Two electrons in BeH₂⁴⁺, with neighbouring nuclei 0.4 bohr apart

Nuclei of charges 1, 4 and 1 are fixed in that order on a line, 0.4 bohr apart. In atomic units and in the continuum, an electron has h = −∇²/2 − Σ Zₖ/rₖ. Bound the lowest level E of H = h₁ + h₂ + 1/r₁₂.

Final and intermediate bounds are rounded outwards (lower ones down, upper ones up). Gaps come from the printed bounds.

1. The united atom. Sharing the kinetic energy and the repulsion as 1/6, 2/3, 1/6 makes H an average of ions of charge 6. Their bare ground state has ⟨r₁₂⟩ = 35/96, so Bazley's projection gives E ≥ −36 + min(96/35, 27/2) = −1164/35 ≥ −33.26.

2. The two lowest levels e₁ and e₂ of h. With K = (κ² − ∇²)/2, each 1/rₖ is K/κ on e^(−κrₖ) and at most K/(2κ) on its K-orthogonal complement (Coulomb Sturmians). In K's inner product their normalized overlap is S = (1 + κd)e^(−κd) at distance d. So h's nth level is at least −κ²/2 if Σ Zₖ + λₙ ≤ 2κ, where λₙ is the nth largest eigenvalue of SₖₗZₗ.
At κ = 5.19, S is at most 0.3859 (d = 0.4) and 0.0811 (d = 0.8), and λ₁ is at most the largest row sum with the weights 0.47, 1, 0.47:
nuclei 1 and 3: 1 + (4·0.3859 + 0.47·0.0811)/0.47 ≤ 4.366
nucleus 2: 4 + 0.94·0.3859 ≤ 4.363
As 6 + 4.366 ≤ 2·5.19, e₁ ≥ −5.19²/2 ≥ −13.47.
At κ = 3.61, S, rounded up by less than 0.001, is 0.577 and 0.217, and by interlacing λ₂ is at most the largest absolute row sum after removing nucleus 2:
nuclei 1 and 3: 1 + 0.217 = 1.217
As 6 + 1.217 ≤ 2·3.61, e₂ ≥ −6.52. Without repulsion, E ≥ −2·13.47 = −26.94.

3. Projecting on the unknown orbital. With Δ = e₂ − e₁, the dipole sum rule limits each coordinate's variance in h's ground state to 1/(2Δ), so ⟨r₁₂⟩ ≤ √(3/Δ) for two electrons in it. Bazley's bound 2e₁ + min(√(Δ/3), Δ) rises with both levels, so their lower bounds may stand in.
E ≥ −2·13.47 + min(√(6.95/3), 6.95) ≥ −25.42.

4. A trial state. Put both electrons in e^(−s) at nucleus 2, with s = 4r. Its kinetic energy is (1/2)·4², its self-repulsion is (5/8)·4, and its potential is 4·v(s), with v = 1/s − (1/s + 1)e^(−2s).
Charge 4 at the centre: v = 1.
Charge 2 at distance 0.4: s = 1.6 and v ≥ 0.55876.
So E ≤ 4² − 8·(4 + 2·0.55876) + (5/8)·4 ≤ −22.44.

Result: −25.42 ≤ E ≤ −22.44. Relative to the trial state's total binding, 22.44, the gaps are 48.2% (united atom), 20.1% (no repulsion) and 13.3% (sum rule). A Gaussian basis gives e₁ ≈ −12.60 and e₂ ≈ −4.86 (uncertified), with which step 3 would give −23.59. Every triplet lies above −13.47 − 6.52 = −19.99, so at least 2.45 above E.

Second case. Nuclei of charges 1, 4 and 1 are fixed in that order on a line, 0.6 bohr apart.

1. The united atom. As in the last case.

2. The two lowest levels e₁ and e₂ of h.
At κ = 5.06, S is at most 0.1939 (d = 0.6) and 0.0164 (d = 1.2), and λ₁ is at most the largest row sum with the weights 0.25, 1, 0.25:
nuclei 1 and 3: 1 + (4·0.1939 + 0.25·0.0164)/0.25 ≤ 4.119
nucleus 2: 4 + 0.5·0.1939 ≤ 4.097
As 6 + 4.119 ≤ 2·5.06, e₁ ≥ −5.06²/2 ≥ −12.81.
At κ = 3.54, S, rounded up by less than 0.001, is 0.374 and 0.076, and by interlacing λ₂ is at most the largest absolute row sum after removing nucleus 2:
nuclei 1 and 3: 1 + 0.076 = 1.076
As 6 + 1.076 ≤ 2·3.54, e₂ ≥ −6.27. Without repulsion, E ≥ −2·12.81 = −25.62.

3. Projecting on the unknown orbital.
E ≥ −2·12.81 + min(√(6.54/3), 6.54) ≥ −24.15.

4. A trial state. Put both electrons in e^(−s) at nucleus 2, with s = 3.8r. Its kinetic energy is (1/2)·3.8², its self-repulsion is (5/8)·3.8, and its potential is 3.8·v(s), with v = 1/s − (1/s + 1)e^(−2s).
Charge 4 at the centre: v = 1.
Charge 2 at distance 0.6: s = 2.28 and v ≥ 0.42354.
So E ≤ 3.8² − 7.6·(4 + 2·0.42354) + (5/8)·3.8 ≤ −20.02.

Result: −24.15 ≤ E ≤ −20.02. Relative to the trial state's total binding, 20.02, the gaps are 66.1% (united atom), 28.0% (no repulsion) and 20.6% (sum rule). A Gaussian basis gives e₁ ≈ −11.28 and e₂ ≈ −4.74 (uncertified), with which step 3 would give −21.08. Every triplet lies above −12.81 − 6.27 = −19.08, so at least 0.94 above E.

Third case. Nuclei of charges 1, 4 and 1 are fixed in that order on a line, 0.8 bohr apart.

1. The united atom. As in the last case.

2. The two lowest levels e₁ and e₂ of h.
At κ = 5.02, S is at most 0.0905 (d = 0.8) and 0.0030 (d = 1.6), and λ₁ is at most the largest row sum with the weights 0.12, 1, 0.12:
nuclei 1 and 3: 1 + (4·0.0905 + 0.12·0.0030)/0.12 ≤ 4.020
nucleus 2: 4 + 0.24·0.0905 ≤ 4.022
As 6 + 4.022 ≤ 2·5.02, e₁ ≥ −5.02²/2 ≥ −12.61.
At κ = 3.52, S, rounded up by less than 0.001, is 0.229 and 0.024, and by interlacing λ₂ is at most the largest absolute row sum after removing nucleus 2:
nuclei 1 and 3: 1 + 0.024 = 1.024
As 6 + 1.024 ≤ 2·3.52, e₂ ≥ −6.20. Without repulsion, E ≥ −2·12.61 = −25.22.

3. Projecting on the unknown orbital.
E ≥ −2·12.61 + min(√(6.41/3), 6.41) ≥ −23.76.

4. A trial state. Put both electrons in e^(−s) at nucleus 2, with s = 3.7r. Its kinetic energy is (1/2)·3.7², its self-repulsion is (5/8)·3.7, and its potential is 3.7·v(s), with v = 1/s − (1/s + 1)e^(−2s).
Charge 4 at the centre: v = 1.
Charge 2 at distance 0.8: s = 2.96 and v ≥ 0.33424.
So E ≤ 3.7² − 7.4·(4 + 2·0.33424) + (5/8)·3.7 ≤ −18.54.

Result: −23.76 ≤ E ≤ −18.54. Relative to the trial state's total binding, 18.54, the gaps are 79.4% (united atom), 36.0% (no repulsion) and 28.2% (sum rule). A Gaussian basis gives e₁ ≈ −10.50 and e₂ ≈ −4.49 (uncertified), with which step 3 would give −19.58.